Two electrons in an elliptic quantum dot

Two electrons in a trap with frequencies 1 and 1.5 have the relative Hamiltonian H = p² + ¼[x² + 2.25y²] + λ/r on ℝ², in oscillator units, with λ = 4. E₁ ≤ E₂ ≤ … are its singlet levels that are odd in x and odd in y.

Bounds, including ρ, are rounded outwards (lower ones down, upper ones up). Gaps come from the printed numbers.

At λ = 0, the levels (i + ½) + 1.5(j + ½), with i odd and j odd, begin with 3.75 at (1, 1), 5.75 at (3, 1), 6.75 at (1, 3), 7.75 at (5, 1) and 8.75 at (3, 3). The tangent 4/r ≥ 6/2.54 − 2r²/2.54³ takes 0.4882 off each squared trap frequency, leaving modes 0.7154 and 1.3273. So E₁ ≥ 5.426 from 2.3622 + 1.5 × 0.7154 + 1.5 × 1.3273 and E₂ ≥ 6.857 from 2.3622 + 3.5 × 0.7154 + 1.5 × 1.3273.

Trial functions are rᵏ sin lθ exp(−0.3r²), with θ the angle from the x axis and |l| ≤ k ≤ D. H sends rᵏ to (l² − k²)rᵏ⁻² + λrᵏ⁻¹ + (1.2k + 1.2)rᵏ + (0.2025 − 0.3125 cos²θ)rᵏ⁺², and between l = 2, 4 and 6, cos²θ has diagonal 1/2, 1/2, 1/2 and couplings 1/4 and 1/4.

Levels rise with λ, and if Eₙ₊₁ ≥ ρ, a state with mean η < ρ and variance σ² proves Eₙ ≥ η − σ²/(ρ − η). So start from E₅ ≥ 8.75, and raise λ while the Ritz value of E₄ (D = 28) stays under that.
λ | Ritz values just below η | η − σ²/(ρ − η) | from here on
2.6 | 5.02, 6.80, 7.84 | 8.6868 − (1.0×10⁻¹⁶)/(8.75 − 8.6868) | E₄ ≥ 8.686

At λ = 4, take ρ = 8.686. On the lowest three Ritz vectors, each negative eigenvalue μ of H − ρ against (H − ρ)² gives one of Lehmann's lower bounds ρ + 1/μ, from E₃ down. E₁'s gap is relative to its Coulomb shift 1.90.
D | functions | E₃ | E₂ | E₁ | σ² for E₁ | gap | time
4 | 4 | [7.02, 8.59] | [5.64, 7.66] | [4.64, 5.67] | 0.051 | 54% | 10 ms
6 | 9 | [8.16, 8.42] | [7.288, 7.371] | [5.6484, 5.6495] | 0.0030 | 0.058% | 40 ms
8 | 16 | [8.377, 8.398] | [7.3373, 7.3440] | [5.648943, 5.648981] | 0.00011 | 0.0020% | 10 ms
12 | 36 | [8.396445, 8.396483] | [7.342534, 7.342546] | [5.648966776, 5.648966801] | 7.4×10⁻⁸ | 1.3×10⁻⁶% | 20 ms
For E₁ alone, ρ = 6.857 would have served too. E₁'s trial state has weights 0.9301, 0.0676, 0.0023 in l = 2, 4, 6, and under 0.0001 in each other l.